Extinction rate of an epidemic with a latent stage

Each site of an infinite chain is empty (0) or holds a particle (exposed, E, or infectious, I). Strings of adjacent sites change as follows:
I → 0 at rate 1
E → I at rate 0.25
I0 → IE and 0I → EI at rate 0.25 each
IE → II and EI → II at rate 0.75 each
Bound the gap α above the empty state: the supremum of the rates at which the mean particle number decays exponentially from every finite start.

Bounds are rounded outwards (lower ones down, upper ones up). Percentages come from the printed bounds.

Let [w] count the occurrences of a pattern w, with * for any site, and let a prime denote the expected rate of change. Empty sites can be eliminated, as in [E0] = [E] − [EE] − [EI]. Then
[E]′ = −0.25[E] + 0.5[I] − [EI] − [IE] − 0.5[II]
[I]′ = 0.25[E] − [I] + 0.75[EI] + 0.75[IE]
[EE]′ = −0.5[EE] + 0.25[E*I] − [EEI] − 0.25[EII] + 0.25[I*E] − [IEE] − 0.25[IIE]
[EI]′ = 0.25[I] + 0.25[EE] − 2.25[EI] − 0.25[II] + 0.75[EEI] + 0.25[I*I] − [IEI] − 0.25[III]
[IE]′ = 0.25[I] + 0.25[EE] − 2.25[IE] − 0.25[II] + 0.25[I*I] + 0.75[IEE] − [IEI] − 0.25[III]
[II]′ = [EI] + [IE] − 2[II] + 1.5[IEI]

Lower bounds. These equations need not close. It is enough to find a combination F, at least a multiple of the particle number, with F′ ≤ −γF in every finite configuration; then α ≥ γ.
- F = 5[E] + 3[I] has F′ = −0.5[E] − 0.5[I] − 2.75[EI] − 2.75[IE] − 2.5[II]. On the configurations E, I, EE, EI, IE, II, −F′/F is 0.10, 0.17, 0.10, 0.47, 0.47, 0.58. In general −F′ − 0.1F = 0.2[I] + 2.75[EI] + 2.75[IE] + 2.5[II] ≥ 0, so α ≥ 0.1.
- F = 12[E] + 5[I] − 6[EE] − 4[EI] − 4[IE] − 2[II] = 6[E] + 3[I] + 4[0E] + 2[0I] + 2[E0] has F′ = −1.75[E] − [I] + [EE] − 1.25[EI] − 1.25[IE] − 1.5[E*I] + 3[EEI] + 1.5[EII] − 1.5[I*E] − 2[I*I] + 3[IEE] + 5[IEI] + 1.5[IIE] + 2[III]. On the configurations E, I, EE, EI, IE, II, −F′/F is 0.15, 0.20, 0.14, 0.31, 0.31, 0.25. In general −F′ − 0.12F = 0.03[E] + 0.4[I] + 0.28[E0] + 0.51[EI] + 0.23[IE] + 0.24[II] + 1.5[0EI] + 1.5[E0I] + 1.5[I0E] + 2[I0I] + 1.5[IE0] ≥ 0, so α ≥ 0.12.

Upper bounds. Ending the process once its particles span more than 2 sites only speeds the decay. The shapes E, I, EE, EI, IE, II then have the generator G = [[−0.25,0.25,0,0,0,0], [0,−1.5,0,0.25,0.25,0], [0,0,−0.5,0.25,0.25,0], [1,0,0,−2.25,0,1], [1,0,0,0,−2.25,1], [0,2,0,0,0,−2.5]]. The vector f = (64, 14, 61, 37, 37, 12) has −Gf = (12.5, 2.5, 12, 7.25, 7.25, 2) ≤ 0.197f, so α ≤ 0.197. Widths 1, 2, 3, 5, 7 with f optimized give 0.250, 0.195, 0.1768, 0.1685, 0.16748 (the last in 2 s).

An F with F′ ≥ −γF likewise gives α ≤ γ. Linear programs over the patterns up to each length, verified in integers, give:
length | α ≥ | α ≤ | seconds
1 | 0.109 | 1.00 | 0.2
2 | 0.155 | 0.316 | 0.2
3 | 0.1664 | 0.188 | 0.3
4 | 0.16722 | 0.1728 | 0.8
5 | 0.16733 | 0.1690 | 9

So 0.16733 ≤ α ≤ 0.16748, a width of 0.090% of the upper bound. Counts of single sites reach 65% of the upper bound.